A Delsarte–Yudin test of an eigenspace embedding of the local McLaughlin graph as a ground state of 1/(r² + 1) on S²⁰

N = 162 classical particles lie on the unit sphere in ℝ²¹, and r is the chord between two. The energy E sums 1/(r² + 1) over all 13041 pairs, and E₀ is its minimum. The candidate is the vertices of the local McLaughlin graph, which is distance-regular with intersection array {56, 45; 1, 24}, projected on the eigenspace −16 of its adjacency matrix and normalized.

Bounds are rounded outwards (lower ones down, upper ones up).

A vertex has 56, 105 others at graph distances 1, 2. The eigenvalue equation for the inner products t_i at distance i reads 56t₁ = −16, 1 + 10t₁ + 45t₂ = −16t₁, so they are −2/7, 1/7. Their squares sum to 54/7 over all vertices, which confirms the dimension 162/(54/7) = 21.

With t = x·y = 1 − r²/2, a pair has f(t) = 1/(3 − 2t). The zonal polynomials of S²⁰ are P₁ = t, P₂ = (21t² − 1)/20, P₃ = (23t³ − 3t)/20, P₄ = (575t⁴ − 138t² + 3)/440, … Decimals are calculated from unrounded values, and then rounded.
t | partners n | f | P₂ | P₃ | P₄
−2/7 | 56 | 7/25 | 1/28 | 11/686 | −2129/211288
1/7 | 105 | 7/19 | −1/35 | −31/1715 | 127/132055
So E/N = ½ Σ n f = 25823/950. The candidate's structure factors S_k = 1 + Σ n P_k are S₁ = 0, S₂ = 0, S₃ = 0, S₄ = 2025/3773, so it's a 3-design. Any configuration's S_k are sums of squares, and for h = Σ c_k P_k,
2E/N = 162c₀ − h(1) + Σ n (f − h) + Σ_(k≥1) c_k S_k.
A bound needs h ≤ f and c₁, c₂, … ≥ 0.

Equality needs h to touch f at each of the candidate's values of t, tangentially. That takes degree 3, which the design's strength covers. The divided differences of f at −2/7, −2/7, 1/7, 1/7 are
order 0: 7/25, 7/25, 7/19, 7/19
order 1: 98/625, 98/475, 98/361
order 2: 1372/11875, 1372/9025
order 3: 19208/225625
Newton's products expand as
t + 2/7 = 2/7 + P₁
(t + 2/7)² = 19/147 + (4/7) P₁ + (20/21) P₂
(t + 2/7)²(t − 1/7) = 3/343 + (3/23) P₁ + (20/49) P₂ + (20/23) P₃
So h = 230461/676875 + 0.23392528 P₁ + (784/5415) P₂ + (76832/1037875) P₃. The slack f − h = (19208/225625)(t + 2/7)²(t − 1/7)²/(3/2 − t) is nonnegative on [−1, 1).

Hence E₀/N ≥ (162c₀ − h(1))/2 = (162 × 230461/676875 − 178969/225625)/2. Both slack sums vanish exactly on the candidate, so it is a ground state, and 27.182105 ≤ E₀/N ≤ 27.182106. Newton's products have no negative coefficient on P₁, P₂, …, so the proof works for every f with nonnegative derivatives: the candidate is universally optimal in Cohn and Kumar's sense.

Lower degrees give 26.72 (degree 1, contacts at −0.006) and 27.02 (degree 2, contacts at −1, 0.036).